# A lower bound from sets of anticommuting Pauli strings: 4 electrons in 3 orbitals of Cu(CN)₂⁻

Cu(CN)₂⁻, bent to 120°. Bond lengths in Å: Cu–C4 1.83; C4–N5 1.17. We keep 4 electrons in 3 localized RHF/def2-SVP orbitals, and freeze the other 52. Filled in the mean field: 1 = σ(Cu–C4), 2 = π(C4–N5). Empty: 3 = π*(C4–N5). Only the repulsion integrals that round to at least 20 millihartree in size are kept, and the mean field of the others is included in h.

H = Σ h_pq E_pq + ½ Σ (pq|rs) (E_pq E_rs − δ_qr E_ps), where E_pq = a†_p↑ a_q↑ + a†_p↓ a_q↓. It is defined by these rounded integrals, in units of 5 millihartree, with h_pq = h_qp and (pq|rs) = (qp|rs) = (rs|pq). Any others are zero.
h11 = −345, h22 = −301, h33 = −241, h23 = −28
(11|11) = 121, (11|22) = 75, (11|33) = 89, (22|22) = 104, (22|33) = 103, (33|33) = 109
(12|12) = 5, (13|13) = 10, (23|23) = 29
(11|23) = 22, (22|23) = −10
(12|13) = 7

Proved bounds are rounded outwards, and the gaps between them come from the printed numbers. Means, estimates and other approximate numbers below are rounded one at a time, so a list of them can miss its exact total in the last digit, and one that shows as zero may just be small. The bounds and gains that are used to compare choices come from unrounded coefficients, so a proof with rounded ones can differ from them. Choices that are combined are tuned again together, so their gains do not simply add.

The aim is to bound the lowest energy E with two up and two down electrons from below, mainly by using which terms of H anticommute.

## Pauli strings

Give each spin orbital a qubit, and write a string as its 3 up qubits, a dot and its 3 down qubits. The Jordan–Wigner mapping turns an occupation into (1 − Z)/2, and a hop a†_p a_q + a†_q a_p into (XZ…ZX + YZ…ZY)/2, running from p to q. With fixed numbers of up and down electrons, exchanging X and Y in a half that has an even number of each, as all of ours do, leaves a string's mean unchanged, and so does exchanging the two halves, in a ground state that is even or odd under reversing all spins. So we may add up the coefficients of such equivalent strings, and later use whichever of them is convenient. Then E is the mean, in that ground state, of
−558.5 + 128 ZII·III + 88 IZI·III + 14 IIZ·III + 35 ZZI·III + 39.5 ZIZ·III + 30.25 ZII·ZII + 37.5 ZII·IZI + 44.5 ZII·IIZ + 37 IZZ·III + 26 IZI·IZI + 51.5 IZI·IIZ + 27.25 IIZ·IIZ − 29 IXX·III − 15 ZXX·III − 22 IXX·ZII + 10 IXX·IZI + 5 XXI·XXI + 14 XXI·XZX + 10 XZX·XZX + 29 IXX·IXX

Each string P has P² = 1, so 1 ± P = (1 ± P)²/2 is a square. Bounding every string by itself gives E ≥ −558.5 − 692.5 = −1251.

## A trial state

H is small enough to diagonalize numerically, so we use the ground state and its energy to choose a short trial state, allowing up to nine configurations and 36 determinants in all. For an upper bound, mix these configurations, where |220⟩ means a†_1↑ a†_1↓ a†_2↑ a†_2↓ acting on the vacuum, and so on:
φ1 = |220⟩
φ2 = |202⟩
The determinant |220⟩ has the energy −2·345 − 2·301 + 121 + 104 + 4·75 − 2·5 = −777. By the Slater–Condon rules, the lower triangle of ⟨φi|H + 777|φj⟩ is
φ1: 0
φ2: 29, 171
Take ψ = 20 φ1 − 3 φ2. Then ⟨ψ|H + 777|ψ⟩ = −1941 and ⟨ψ|ψ⟩ = 409, so E ≤ −777 − 1941/409 ≤ −781.74.

## Using the numbers of electrons

A term c P wastes |c| + c ⟨P⟩, which we work out, like the later slacks and sums of squares, from unrounded means. In ψ, the strings with only Z waste about 343.8, and the others waste 125.5. But the numbers of electrons are fixed, so
M↑ = 1 + ZII·III + IZI·III + IIZ·III
is zero. So we can add ½ (M B + B M) for any B, which is the product M B without the pairs of strings that anticommute. Each string in B adds its coefficient to all its products with a single Z, so it can reduce several of them at once. We can also subtract a product (1 ± P)(1 ± P′) of commuting strings, which is a square, and wastes little if one factor nearly vanishes in ψ. We let B have a constant, each single Z and each hop with a nonzero (pq|rr), and allow every product in which P and P′ are single Z, or are ZZ that share a Z. We expect good multiples to cancel the strings whose signs are wrong for ψ, and to leave large ones with the right sign, as the next step will need those. To find the multiples, we don't use ψ, but look ahead, and tune them for a high bound together with sets of anticommuting strings of any size, with a small penalty on the products. We keep those multiples throughout, though others may suit single strings or pairs better. With multiples that were tuned numerically, together with anticommuting sets, adding
M↑ (8 − 35 IZI·III − 21 III·ZII − 26 III·IZI − 25.5 III·IIZ + 15 IXX·III + 1.5 III·IXX)
and subtracting
9.25(1 + ZII·III)(1 + III·ZII) + 1.75(1 − IIZ·III)(1 − III·IIZ) + 2(1 − ZII·IZI)(1 − ZII·IIZ)
leaves the constant −598.5 and these strings.

| string | coefficient | mean in ψ |
| --- | --- | --- |
| ZII·III | 96.5 | −1.00 |
| IZI·III | 35 | −0.96 |
| ZIZ·III | 39.5 | −0.96 |
| ZII·IZI | −7.5 | 0.96 |
| IXX·III | −12.5 | 0.00 |
| IXX·ZII | −20.5 | 0.00 |
| IXX·IZI | 11.5 | 0.00 |
| IXX·IIZ | 1.5 | 0.00 |
| XXI·XXI | 5 | 0.00 |
| XXI·XZX | 14 | 0.00 |
| XZX·XZX | 10 | 0.00 |
| IXX·IXX | 29 | −0.29 |

The products waste about 0.2. Now the strings with only Z waste about 3.6 and the others 95.5, and bounding each by itself gives E ≥ −598.5 − 282.5 = −881.

## Pairs of anticommuting strings

Two strings anticommute when the number of places at which they have different letters, neither of them I, is odd. If all the strings in A = Σ c P anticommute with each other, their cross terms cancel and A² = Σ c². So for any r ≥ √(Σ c²), r + A ≥ (r + A)²/2r ≥ 0, and the whole set costs r in place of Σ |c|. We take r to be that root, rounded up. A small term x that joins a large term z then adds only about x²/2z. So we expect a string whose mean is small to do best with a partner that is large and already has the right sign. A large string can be divided among several sets, and it is best divided in proportion to the sizes of its partners.

Searching numerically through the 49 inequivalent pairs for the best bound, and then dropping any that add little, gives these.

| set | r | slack in ψ |
| --- | --- | --- |
| 14.2 ZIZ·III − 12.5 IXX·III | 18.92 | 5.34 |
| 22.4 IZI·III − 20.5 IXX·ZII | 30.37 | 8.96 |
| 12.6 IZI·III + 11.5 IXX·IZI | 17.06 | 5.01 |
| 16.6 ZII·III + 5 XXI·XXI | 17.34 | 0.74 |
| 46.6 ZII·III + 14 XXI·XZX | 48.66 | 2.06 |
| 33.3 ZII·III + 10 XZX·YZY | 34.77 | 1.47 |
| 25.3 ZIZ·III + 22.4 IXX·IYY | 33.8 | 3.04 |
| −7.5 ZII·IZI + 6.6 IXX·IYY | 10 | 0.89 |

That leaves, outside any set,
1.5 IXX·IIZ
whose sizes add up to 1.5, with a slack of about 1.50 in ψ.
Hence E ≥ −598.5 − 18.92 − 30.37 − 17.06 − 17.34 − 48.66 − 34.77 − 33.8 − 10 − 1.5 = −810.92.

## Larger sets

The same square shows that the means of anticommuting strings obey the uncertainty relation Σ ⟨P⟩² ≤ 1. The bound above, with its best shares, would be reached if each string had the mean −c/r of its set, or ±1 outside any set. A larger set can help only if those means break the relation. Repeat the numerical search, with sets of any size. Its result includes six larger sets. The table has the three with the largest r, and for comparison four random sets, cut to their three largest strings. The last column is what each would add alone to the pairs' bound (computed, not proved).

| source | strings | means that reach the bound | their sum of squares | the same sum in ψ | gain |
| --- | --- | --- | --- | --- | --- |
| the search | ZII·III, XXI·XXI, XXI·XZX, XZX·YYI, XZX·YZY | −0.96, −0.29, −0.29, −0.29, −0.29 | 1.25 | 1.00 | 3.1 |
| the search | ZIZ·III, IXX·IZI, XXI·XXI, YYI·XZX, IXX·IYY | −0.75, −0.67, −0.29, −0.29, −0.66 | 1.62 | 1.00 | 6.8 |
| the search | IZI·III, IXX·ZII, XXI·XXI, XXI·XZX | −0.74, 0.67, −0.29, −0.29 | 1.17 | 0.91 | 1.6 |
| random | ZIZ·III, IXX·III, YYI·XZX | −0.75, 0.66, −0.29 | 1.08 | 0.91 | 0.7 |
| random | ZIZ·III, IXX·ZII, XXI·XZX | −0.75, 0.67, −0.29 | 1.10 | 0.91 | 0.1 |
| random | IXX·III, YYI·YYI, XZX·YZY | 0.66, −0.29, −0.29 | 0.60 | 0.00 | 0.0 |
| random | IXX·ZII, XXI·YZY, YZY·YYI | 0.67, −0.29, −0.29 | 0.62 | 0.00 | 0.0 |

In full, that search gives these sets.

| set | r | slack in ψ |
| --- | --- | --- |
| 35 IZI·III − 20.5 IXX·ZII + 1.1 XXI·XXI + 1.9 XXI·XZX | 40.63 | 7.17 |
| 5.7 ZIZ·III − 5.4 IXX·III + 0.2 YYI·XXI + 0.4 YYI·XZX | 7.87 | 2.42 |
| −7.5 ZII·IZI − 7.1 III·IXX + 0.5 XXI·XZX + XZX·XZX | 10.39 | 3.22 |
| 96.5 ZII·III + 2.5 XXI·XXI + 4.5 XXI·XZX + 4.5 XZX·YYI + 9 XZX·YZY | 97.16 | 0.66 |
| 3.9 ZIZ·III + 1.5 IXX·IIZ + 0.1 YYI·XXI + 0.3 XXI·XZX + 3.3 IXX·IXX | 5.34 | 0.64 |
| 29.9 ZIZ·III + 11.5 IXX·IZI + 1.1 XXI·XXI + 1.9 YYI·XZX + 25.7 IXX·IYY | 41.13 | 5.01 |

Hence E ≥ −598.5 − 40.63 − 7.87 − 10.39 − 97.16 − 5.34 − 41.13 = −801.02.

## Result

So −801.02 ≤ E ≤ −781.74 is proved for this Hamiltonian. The window is 19.28 wide (about 96 millihartree). Diagonalizing in floating point gives E ≈ −782.18, which isn't part of the proof.

# The same method for 4 electrons in 4 orbitals of trisilane with its Si1–Si2 and Si2–Si3 bonds stretched to 4.85 Å

Trisilane (H₈Si₃, SMILES [SiH3][SiH2][SiH3], with its heavy atoms numbered from the left), with its Si1–Si2 and Si2–Si3 bonds stretched from 2.31 to 4.85 Å. Bond lengths in Å: Si2–H7 1.47. We keep 4 electrons in 4 localized RHF/6-31G orbitals, and freeze the other 46. Filled in the mean field: 1 = σ(Si2–H7), 2 = sp(Si1) − sp(Si3). Empty: 3 = sp(Si1) + sp(Si3), 4 = σ*(Si2–H7). Only the repulsion integrals that round to at least 30 millihartree in size are kept, and the mean field of the others is included in h.

H = Σ h_pq E_pq + ½ Σ (pq|rs) (E_pq E_rs − δ_qr E_ps), where E_pq = a†_p↑ a_q↑ + a†_p↓ a_q↓. It is defined by these rounded integrals, in units of 5 millihartree, with h_pq = h_qp and (pq|rs) = (qp|rs) = (rs|pq). Any others are zero.
h11 = −273, h22 = −139, h33 = −131, h44 = −142, h14 = 20
(11|11) = 112, (11|22) = 25, (11|33) = 24, (11|44) = 97, (22|22) = 44, (22|33) = 44, (22|44) = 26, (33|33) = 44, (33|44) = 25, (44|44) = 93
(14|14) = 25, (23|23) = 26
(11|14) = −20, (44|14) = −15

The aim is to bound the lowest energy E with two up and two down electrons from below, mainly by using which terms of H anticommute.

## Pauli strings

Give each spin orbital a qubit, and write a string as its 4 up qubits, a dot and its 4 down qubits. With fixed numbers of up and down electrons, exchanging X and Y in a half that has an even number of each, as all of ours do, leaves a string's mean unchanged, and so does exchanging the two halves, in a ground state that is even or odd under reversing all spins. So we may add up the coefficients of such equivalent strings, and later use whichever of them is convenient. Then E is the mean, in that ground state, of
−396.25 + 83.5 ZIII·IIII + 35 IZII·IIII + 29 IIZI·IIII − 40 IIIZ·IIII + 12.5 ZZII·IIII + 12 ZIZI·IIII + 36 ZIIZ·IIII + 28 ZIII·ZIII + 12.5 ZIII·IZII + 12 ZIII·IIZI + 48.5 ZIII·IIIZ + 9 IZZI·IIII + 13 IZIZ·IIII + 11 IZII·IZII + 22 IZII·IIZI + 13 IZII·IIIZ + 12.5 IIZZ·IIII + 11 IIZI·IIZI + 12.5 IIZI·IIIZ + 23.25 IIIZ·IIIZ + 5 XZZX·IIII + 20 XZZX·ZIII + 15 XZZX·IIIZ + 25 XZZX·XZZX + 26 IXXI·IXXI

Bounding every string by itself gives E ≥ −396.25 − 567.25 = −963.5.

## A trial state

H is small enough to diagonalize numerically, so we use the ground state and its energy to choose a short trial state, allowing up to nine configurations and 36 determinants in all. For an upper bound, mix these configurations, where |2200⟩ means a†_1↑ a†_1↓ a†_2↑ a†_2↓ acting on the vacuum, and so on:
φ1 = |2200⟩
φ2 = |2020⟩
φ3 = |0202⟩
φ4 = |0022⟩
The determinant |2200⟩ has the energy −2·273 − 2·139 + 112 + 44 + 4·25 = −568. By the Slater–Condon rules, the lower triangle of ⟨φi|H + 568|φj⟩ is
φ1: 0
φ2: 26, 12
φ3: 25, 0, 247
φ4: 0, 25, 26, 259
Take ψ = 10 φ1 − 8 φ2 − φ3 + φ4. Then ⟨ψ|H + 568|ψ⟩ = −3838 and ⟨ψ|ψ⟩ = 166, so E ≤ −568 − 3838/166 ≤ −591.12.

## Using the numbers of electrons

A term c P wastes |c| + c ⟨P⟩, which we work out, like the later slacks and sums of squares, from unrounded means. In ψ, the strings with only Z waste about 312.2, and the others waste 60.2. But the numbers of electrons are fixed, so
M↑ = ZIII·IIII + IZII·IIII + IIZI·IIII + IIIZ·IIII
is zero. So we can add ½ (M B + B M) for any B, which is the product M B without the pairs of strings that anticommute. With multiples that were tuned numerically, together with anticommuting sets, adding
M↑ (−29 − 11.5 ZIII·IIII − IZII·IIII − 0.5 IIZI·IIII − 12 IIIZ·IIII − 8 IIII·ZIII − 10.5 IIII·IZII − 4 IIII·IIZI − 8.5 IIII·IIIZ)
and subtracting
11.75(1 + ZIII·IIII)(1 + IIII·ZIII) + 6(1 + IZII·IIII)(1 − IIII·IIIZ) + 10.5(1 − IIIZ·IIII)(1 − IIII·IIIZ) + 8.5(1 + ZIIZ·IIII)(1 + ZIII·ZIII) + 4.25(1 + ZIIZ·IIII)(1 + ZIII·IIIZ) + 0.5(1 + IZZI·IIII)(1 + IZII·IZII) + 7(1 + IZZI·IIII)(1 + IZII·IIZI)
leaves the constant −469.75 and these strings.

| string | coefficient | mean in ψ |
| --- | --- | --- |
| ZIII·IIII | 31 | −0.98 |
| IIIZ·IIII | −42 | 0.98 |
| ZIIZ·IIII | −0.25 | −1.00 |
| ZIII·ZIII | −0.25 | 1.00 |
| ZIII·IZII | −6 | 0.22 |
| ZIII·IIIZ | 19.25 | −1.00 |
| XZZX·IIII | 5 | 0.00 |
| XZZX·ZIII | 20 | 0.00 |
| XZZX·IIIZ | 15 | 0.00 |
| XZZX·XZZX | 25 | −0.22 |
| IXXI·IXXI | 26 | −0.98 |

The products waste about 1.2. Now the strings with only Z waste about 7.0 and the others 60.2, and bounding each by itself gives E ≥ −469.75 − 189.75 = −659.5.

## Pairs of anticommuting strings

Searching numerically through the 23 inequivalent pairs for the best bound, and then dropping any that add little, gives these.

| set | r | slack in ψ |
| --- | --- | --- |
| −8.4 IIIZ·IIII + 5 XZZX·IIII | 9.78 | 1.58 |
| −33.6 IIIZ·IIII + 20 XZZX·ZIII | 39.11 | 6.32 |
| 19.25 ZIII·IIIZ + 15 IIIZ·XZZX | 24.41 | 5.16 |
| 31 ZIII·IIII + 25 XZZX·XZZX | 39.83 | 4.16 |
| −6 ZIII·IZII + 26 IXXI·IXXI | 26.69 | 0.02 |

That leaves, outside any set,
−0.25 ZIIZ·IIII − 0.25 ZIII·ZIII
whose sizes add up to 0.5, with a slack of about 0.50 in ψ.
Hence E ≥ −469.75 − 9.78 − 39.11 − 24.41 − 39.83 − 26.69 − 0.5 = −610.07.

## Larger sets

Repeat the numerical search, with sets of any size. Its result includes four larger sets. The table has the three with the largest r, and for comparison four random sets, cut to their three largest strings. The last column is what each would add alone to the pairs' bound (computed, not proved).

| source | strings | means that reach the bound | their sum of squares | the same sum in ψ | gain |
| --- | --- | --- | --- | --- | --- |
| the search | ZIII·IIII, XZZX·ZIII, XZZX·XZZX | −0.78, −0.51, −0.63 | 1.26 | 1.00 | 3.1 |
| the search | IIIZ·IIII, XZZX·ZIII, XZZX·XZZX | 0.86, −0.51, −0.63 | 1.39 | 1.00 | 4.5 |
| the search | IIIZ·IIII, XZZX·IIIZ, XZZX·XZZX | 0.86, −0.61, −0.63 | 1.51 | 1.00 | 1.8 |
| random | ZIII·IIII, XZZX·IIIZ, XZZX·XZZX | −0.78, −0.61, −0.63 | 1.38 | 1.00 | 3.3 |
| random | ZIII·ZIII, XZZX·IIII, ZIII·XZZX | 1.00, −0.51, −0.51 | 1.52 | 1.00 | 0.1 |
| random | ZIII·ZIII, XZZX·IIII, IIIZ·XZZX | 1.00, −0.51, −0.61 | 1.64 | 1.00 | 0.1 |
| random | ZIII·IZII, XZZX·IIIZ, XZZX·XZZX | 0.22, −0.61, −0.63 | 0.82 | 0.09 | 0.0 |

In full, that search gives these sets.

| set | r | slack in ψ |
| --- | --- | --- |
| 19.25 ZIII·IIIZ + 5 XZZX·IIII + 7.2 IIIZ·XZZX | 21.16 | 1.91 |
| 31 ZIII·IIII + 11.8 XZZX·ZIII + 10.6 XZZX·XZZX | 34.83 | 2.28 |
| −21.5 IIIZ·IIII + 8.2 XZZX·ZIII + 7.4 XZZX·XZZX | 24.18 | 1.59 |
| −20.5 IIIZ·IIII + 7.8 XZZX·IIIZ + 7 XZZX·XZZX | 23.03 | 1.51 |
| −6 ZIII·IZII + 26 IXXI·IXXI | 26.69 | 0.02 |

That leaves, outside any set,
−0.25 ZIIZ·IIII − 0.25 ZIII·ZIII
whose sizes add up to 0.5, with a slack of about 0.50 in ψ.
Hence E ≥ −469.75 − 21.16 − 34.83 − 24.18 − 23.03 − 26.69 − 0.5 = −600.14.

## Result

So −600.14 ≤ E ≤ −591.12 is proved for this Hamiltonian. The window is 9.02 wide (about 45 millihartree). Diagonalizing in floating point gives E ≈ −591.19, which isn't part of the proof.

# The same method for the π electrons of performic acid with its O4–H6 bond stretched to 2.00 Å

Performic acid (CH₂O₃, SMILES O=COO, with its heavy atoms numbered from the left), with its O4–H6 bond stretched from 0.99 to 2.00 Å. Bond lengths in Å: O1–C 1.20. We keep 6 electrons in 4 atom-centred combinations of RHF/6-31G* orbitals, and freeze the other 26. They are 1 = p(O1), 2 = p(C), 3 = p(O3), 4 = p(O4). Only the Coulomb integrals (pp|qq) are kept, and the mean field of the others is included in h. Off-diagonal elements of h that are smaller than 20 millihartree are dropped.

H = Σ h_pq E_pq + ½ Σ (pq|rs) (E_pq E_rs − δ_qr E_ps), where E_pq = a†_p↑ a_q↑ + a†_p↓ a_q↓. It is defined by these rounded integrals, in units of 5 millihartree, with h_pq = h_qp and (pq|rs) = (qp|rs) = (rs|pq). Any others are zero.
h11 = −422, h22 = −391, h33 = −499, h44 = −466, h12 = −35, h13 = 5, h23 = −28, h34 = −19
(11|11) = 162, (11|22) = 76, (11|33) = 46, (11|44) = 40, (22|22) = 130, (22|33) = 71, (22|44) = 44, (33|33) = 163, (33|44) = 68, (44|44) = 158

The aim is to bound the lowest energy E with three up and three down electrons from below, mainly by using which terms of H anticommute.

## Pauli strings

Give each spin orbital a qubit, and write a string as its 4 up qubits, a dot and its 4 down qubits. With fixed numbers of up and down electrons, exchanging X and Y in a half that has an even number of each, as all of ours do, leaves a string's mean unchanged, and so does exchanging the two halves, in a ground state that is even or odd under reversing all spins. So we may add up the coefficients of such equivalent strings, and later use whichever of them is convenient. Then E is the mean, in that ground state, of
−1279.75 + 179 ZIII·IIII + 135 IZII·IIII + 232.5 IIZI·IIII + 235 IIIZ·IIII + 38 ZZII·IIII + 23 ZIZI·IIII + 20 ZIIZ·IIII + 40.5 ZIII·ZIII + 38 ZIII·IZII + 23 ZIII·IIZI + 20 ZIII·IIIZ + 35.5 IZZI·IIII + 22 IZIZ·IIII + 32.5 IZII·IZII + 35.5 IZII·IIZI + 22 IZII·IIIZ + 34 IIZZ·IIII + 40.75 IIZI·IIZI + 34 IIZI·IIIZ + 39.5 IIIZ·IIIZ − 70 XXII·IIII + 10 XZXI·IIII − 56 IXXI·IIII − 38 IIXX·IIII

Bounding every string by itself gives E ≥ −1279.75 − 1453.75 = −2733.5.

## A trial state

H is small enough to diagonalize numerically, so we use the ground state and its energy to choose a short trial state, allowing up to nine configurations and 36 determinants in all. For an upper bound, mix these configurations, where |↑↓22⟩ means a†_1↑ a†_2↓ a†_3↑ a†_3↓ a†_4↑ a†_4↓ acting on the vacuum, and so on:
φ1 = |2022⟩
φ2 = |↑↓22⟩ − |↓↑22⟩
φ3 = |2↑↓2⟩ − |2↓↑2⟩
φ4 = |↑2↓2⟩ − |↓2↑2⟩
φ5 = |0222⟩
φ6 = |2202⟩
φ7 = |2↑2↓⟩ − |2↓2↑⟩
The determinant |2022⟩ has the energy −2·422 − 2·499 − 2·466 + 162 + 163 + 158 + 4·46 + 4·40 + 4·68 = −1675. By the Slater–Condon rules, the lower triangle of ⟨φi|H + 1675|φj⟩ is
φ1: 0
φ2: −70, 6
φ3: −56, −10, 56
φ4: 0, 56, 70, 120
φ5: 0, −70, 0, 10, 146
φ6: 0, 0, −56, 10, 0, 207
φ7: 0, 0, 38, 0, 0, 0, 78
Take ψ = 50 φ1 + 35 φ2 + 22 φ3 − 14 φ4 + 12 φ5 + 5 φ6 − 4 φ7. Then ⟨ψ|H + 1675|ψ⟩ = −478747 and ⟨ψ|ψ⟩ = 6511, so E ≤ −1675 − 478747/6511 ≤ −1748.52.

## Using the numbers of electrons

A term c P wastes |c| + c ⟨P⟩, which we work out, like the later slacks and sums of squares, from unrounded means. In ψ, the strings with only Z waste about 897.6, and the others waste 87.4. But the numbers of electrons are fixed, so
M↑ = 2 + ZIII·IIII + IZII·IIII + IIZI·IIII + IIIZ·IIII
is zero. So we can add ½ (M B + B M) for any B, which is the product M B without the pairs of strings that anticommute. With multiples that were tuned numerically, together with anticommuting sets, adding
M↑ (−72.75 − 10.25 ZIII·IIII − 11 IZII·IIII − 24.25 IIZI·IIII − 9.75 IIIZ·IIII − 12.75 IIII·ZIII − 25.25 IIII·IZII − 18.75 IIII·IIZI − 15.25 IIII·IIIZ)
and subtracting
27.75(1 + ZIII·IIII)(1 + IIII·ZIII) + 10.5(1 − IZII·IIII)(1 + IIII·IIIZ) + 22(1 + IIZI·IIII)(1 + IIII·IIZI) + 24.25(1 + IIIZ·IIII)(1 + IIII·IIIZ) + 8.5(1 + ZZII·IIII)(1 − ZIII·IIZI) + 8(1 + ZZII·IIII)(1 − ZIII·IIIZ)
leaves the constant −1581.5 and these strings.

| string | coefficient | mean in ψ |
| --- | --- | --- |
| ZIII·IIII | 4.75 | −0.52 |
| IZII·IIII | 0.25 | 0.30 |
| IIZI·IIII | 29.75 | −0.78 |
| IIIZ·IIII | 53.25 | −1.00 |
| ZZII·IIII | 0.25 | −0.78 |
| ZIZI·IIII | −11.5 | 0.30 |
| IZZI·IIII | 0.25 | −0.51 |
| IZIZ·IIII | 1.25 | −0.30 |
| IZII·IZII | 7.25 | −0.06 |
| XXII·IIII | −70 | 0.76 |
| XZXI·IIII | 10 | −0.31 |
| IXXI·IIII | −56 | 0.52 |
| IIXX·IIII | −38 | 0.03 |

The products waste about 2.9. Now the strings with only Z waste about 25.2 and the others 87.4, and bounding each by itself gives E ≥ −1581.5 − 282.5 = −1864.

## Pairs of anticommuting strings

Searching numerically through the 26 inequivalent pairs for the best bound, and then dropping any that add little, gives these.

| set | r | slack in ψ |
| --- | --- | --- |
| 4.75 ZIII·IIII − 5.3 XXII·IIII | 7.12 | 0.62 |
| −11.5 ZIZI·IIII − 12.8 XXII·IIII | 17.21 | 3.99 |
| 7.25 IZII·IZII − 8.1 XXII·IIII | 10.88 | 4.28 |
| −11.1 XXII·IIII + 10 XZXI·IIII | 14.95 | 3.40 |
| 29.75 IIZI·IIII − 26.7 IXXI·IIII | 39.98 | 2.73 |
| −32.7 XXII·IIII − 29.3 IYYI·IIII | 43.91 | 3.72 |
| 53.25 IIIZ·IIII − 38 IIXX·IIII | 65.42 | 11.40 |

That leaves, outside any set,
0.25 IZII·IIII + 0.25 ZZII·IIII + 0.25 IZZI·IIII + 1.25 IZIZ·IIII
whose sizes add up to 2, with a slack of about 1.37 in ψ.
Hence E ≥ −1581.5 − 7.12 − 17.21 − 10.88 − 14.95 − 39.98 − 43.91 − 65.42 − 2 = −1782.97.

## Larger sets

Repeat the numerical search, with sets of any size. Its result includes five larger sets. The table has the three with the largest r, and for comparison four random sets, cut to their three largest strings. The last column is what each would add alone to the pairs' bound (computed, not proved).

| source | strings | means that reach the bound | their sum of squares | the same sum in ψ | gain |
| --- | --- | --- | --- | --- | --- |
| the search | ZIZI·IIII, XXII·IIII, IYYI·IIII | 0.67, 0.74, 0.67 | 1.45 | 0.94 | 6.2 |
| the search | IIZI·IIII, XZXI·IIII, IXXI·IIII, IIYY·IIII | −0.74, −0.67, 0.67, 0.58 | 1.78 | 0.98 | 9.9 |
| the search | IZII·IZII, XXII·IIII, IYYI·IIII | −0.67, 0.74, 0.67 | 1.45 | 0.86 | 4.2 |
| random | ZIII·IIII, XXII·IIII, XZXI·IIII | −0.67, 0.74, −0.67 | 1.45 | 0.94 | 2.4 |
| random | ZZII·IIII, XZXI·IIII, IXXI·IIII | −1.00, −0.67, 0.67 | 1.89 | 0.97 | 0.2 |
| random | IZZI·IIII, XXII·IIII, XZXI·IIII | −1.00, 0.74, −0.67 | 2.00 | 0.94 | 0.2 |
| random | IZZI·IIII, XZXI·IIII, IIYY·IIII | −1.00, −0.67, 0.58 | 1.78 | 0.36 | 0.1 |

In full, that search gives these sets.

| set | r | slack in ψ |
| --- | --- | --- |
| 4.75 ZIII·IIII − 7.6 XXII·IIII + 1.9 XZXI·IIII | 9.17 | 0.33 |
| −11.5 ZIZI·IIII − 35.9 XXII·IIII − 21.1 IYYI·IIII | 43.21 | 1.38 |
| 1.25 IZIZ·IIII − 3.9 XXII·IIII − 2.3 IYYI·IIII | 4.7 | 0.15 |
| 7.25 IZII·IZII − 22.6 XXII·IIII − 13.3 IYYI·IIII | 27.21 | 2.63 |
| 53.25 IIIZ·IIII − 22.6 IIXX·IIII | 57.85 | 4.25 |
| 29.75 IIZI·IIII + 8.1 XZXI·IIII − 19.3 IXXI·IIII − 15.4 IIYY·IIII | 39.51 | 3.20 |

That leaves, outside any set,
0.25 IZII·IIII + 0.25 ZZII·IIII + 0.25 IZZI·IIII
whose sizes add up to 0.75, with a slack of about 0.50 in ψ.
Hence E ≥ −1581.5 − 9.17 − 43.21 − 4.7 − 27.21 − 57.85 − 39.51 − 0.75 = −1763.9.

## Result

So −1763.90 ≤ E ≤ −1748.52 is proved for this Hamiltonian. The window is 15.38 wide (about 77 millihartree). Diagonalizing in floating point gives E ≈ −1748.94, which isn't part of the proof.